A sum of squares for two coupled anharmonic coordinates

(a) A particle in two dimensions has H = −∇² + V with V = 9x⁴ + y⁴/2 − xy² + x² − 2xy (ħ²/2m = 1). E₀ is its lowest energy. Enclose E₀ between a sum of squares and a Gaussian.
(b) As in (a), with V = 9x⁴ + y⁴ − xy² + x² − 2xy.
(c) As in (a), with V = 9x⁴ + 9y⁴ − xy² + x² − 2xy.

Bounds are rounded outwards (lower ones down, upper ones up). Gaps and percentages come from the rounded numbers as printed.

(a) For any real vector field W, H = ΣAᵢ†Aᵢ + U with Aᵢ = ∂ᵢ + Wᵢ and U = V + div W − |W|². So E₀ ≥ min U.

W = (x/2, y/2) has div W = 1 and |W|² = x²/4 + y²/4, so
  U = 9x⁴ + y⁴/2 − xy² + 3x²/4 − 2xy − y²/4 + 1
    = 9(x² − y²/9 − 1/72)² + (7/18)(y² − 9x/7 − 5/14)² + 2(xy − 1/2)² + (5/14)(x − 1/2)² + 23/64
and E₀ ≥ 23/64 > 0.35.

W = (3x/2, y/2) has div W = 2 and |W|² = 9x²/4 + y²/4, so
  U = 9x⁴ + y⁴/2 − xy² − 5x²/4 − 2xy − y²/4 + 2
    = 9(x² − y²/9 − 1/8)² + (7/18)(y² − 9x/7 − 9/14)² + 2(xy − 1/2)² + (5/14)(x − 9/10)² + 291/320
and E₀ ≥ 291/320 > 0.90.

W = (2x − y/3 − 1/6, −x/3 + 2y/3 − 1/10) has div W = 8/3 and |W|² = 37x²/9 − 16xy/9 + 5y²/9 − 3x/5 − y/45 + 17/450, so
  U = 9x⁴ + y⁴/2 − xy² − 28x²/9 − 2xy/9 − 5y²/9 + 3x/5 + y/45 + 1183/450
    = 9(x² − y²/108 − 65/324)² + (647/1296)(y² − 540x/647 − 1469/1941)² + (1/6)(xy − y/2 − 1/6)² + (197/1294)(x − 647y/1182 − 1787/17730)² + (563/7092)(y − 1189/8445)² + 9997/5067
and E₀ ≥ 9997/5067 > 1.97.

Upper bound. Let ψ² be Gaussian with covariance C = [[α, κ], [κ, β]] and mean (x₀, y₀), so that its kinetic energy is tr C⁻¹/4. Here ⟨V⟩ = 9x₀⁴ + 54x₀²α + 27α² + y₀⁴/2 + 3y₀²β + 3β²/2 − x₀y₀² − x₀β − 2y₀κ + x₀² + α − 2x₀y₀ − 2κ. With α = 1/6, β = 1/2, κ = 1/20, x₀ = 1/30 and y₀ = 1/20, E₀ ≤ (150/97 + 50/97) + (68401/90000 + 121201/320000 − 87/4000 + 151/900 − 31/300) < 3.25.

So 1.97 ≤ E₀ ≤ 3.25, a gap of 37% of the zero-point energy (3.50). Numerically (uncertified) E₀ ≈ 3.165. On the same scale the lower bounds 0.35, 0.90 and 1.97 miss it by 80%, 65% and 34%, and the upper by 2.4%.

(b) W = (x, y) has div W = 2 and |W|² = x² + y², so
  U = 9x⁴ + y⁴ − xy² − 2xy − y² + 2
    = 9(x² − y²/9 − 1/18)² + (8/9)(y² − 9x/16 − 5/8)² + 2(xy − 1/2)² + (23/32)(x − 10/23)² + 91/92
and E₀ ≥ 91/92 > 0.98.

W = (2x, y/2) has div W = 5/2 and |W|² = 4x² + y²/4, so
  U = 9x⁴ + y⁴ − xy² − 3x² − 2xy − y²/4 + 5/2
    = 9(x² − y²/9 − 2/9)² + (8/9)(y² − 9x/16 − 25/64)² + 2(xy − 1/2)² + (23/32)(x − 25/92)² + 503/368
and E₀ ≥ 503/368 > 1.36.

W = (13x/6 − y/3 − 1/8, −x/3 + 5y/6 − 1/20) has div W = 3 and |W|² = 173x²/36 − 2xy + 29y²/36 − 61x/120 + 29/1600, so
  U = 9x⁴ + y⁴ − xy² − 137x²/36 − 29y²/36 + 61x/120 + 4771/1600
    = 9(x² − 757/3240)² + (y² − x/2 − 29/72)² + (3/20)(x + 19/54)² + 107765/46656
and E₀ ≥ 107765/46656 > 2.30.

Upper bound. Here ⟨V⟩ = 9x₀⁴ + 54x₀²α + 27α² + y₀⁴ + 6y₀²β + 3β² − x₀y₀² − x₀β − 2y₀κ + x₀² + α − 2x₀y₀ − 2κ. With α = 1/6, β = 1/3, κ = 0, x₀ = 0 and y₀ = 0, E₀ ≤ (3/2 + 3/4) + (3/4 + 1/3 + 1/6) = 7/2 = 3.5.

So 2.30 ≤ E₀ ≤ 3.50, a gap of 34% of the zero-point energy (3.58). Numerically (uncertified) E₀ ≈ 3.400. On the same scale the lower bounds 0.98, 1.36 and 2.30 miss it by 68%, 57% and 31%, and the upper by 2.8%.

(c) W = (2x, 2y) has div W = 4 and |W|² = 4x² + 4y², so
  U = 9x⁴ + 9y⁴ − xy² − 3x² − 2xy − 4y² + 4
    = 9(x² − y²/6 − 2/9)² + (35/4)(y² − 2x/35 − 4/15)² + 3(xy − 1/3)² + (34/35)(x − 7/51)² + 395/153
and E₀ ≥ 395/153 > 2.58.

W = (2x − y/4 − 1/20, 2y − x/4) has div W = 4 and |W|² = 65x²/16 − 2xy + 65y²/16 − x/5 + y/40 + 1/400, so
  U = 9x⁴ + 9y⁴ − xy² − 49x²/16 − 65y²/16 + x/5 − y/40 + 1599/400
    = 9(x² − 83/480)² + 9(y² − x/18 − 109/480)² + (1/45)(x − 39/64)² + (1/40)(y − 1/2)² + 332779/102400
and E₀ ≥ 332779/102400 > 3.24.

Upper bound. Here ⟨V⟩ = 9x₀⁴ + 54x₀²α + 27α² + 9y₀⁴ + 54y₀²β + 27β² − x₀y₀² − x₀β − 2y₀κ + x₀² + α − 2x₀y₀ − 2κ. With α = 1/6, β = 1/6, κ = 0, x₀ = 0 and y₀ = 0, E₀ ≤ (3/2 + 3/2) + (3/4 + 3/4 + 1/6) = 14/3 < 4.67.

So 3.24 ≤ E₀ ≤ 4.67, a gap of 31% of the zero-point energy (4.60). Numerically (uncertified) E₀ ≈ 4.570. On the same scale the lower bounds 2.58 and 3.24 miss it by 43% and 29%, and the upper by 2.2%.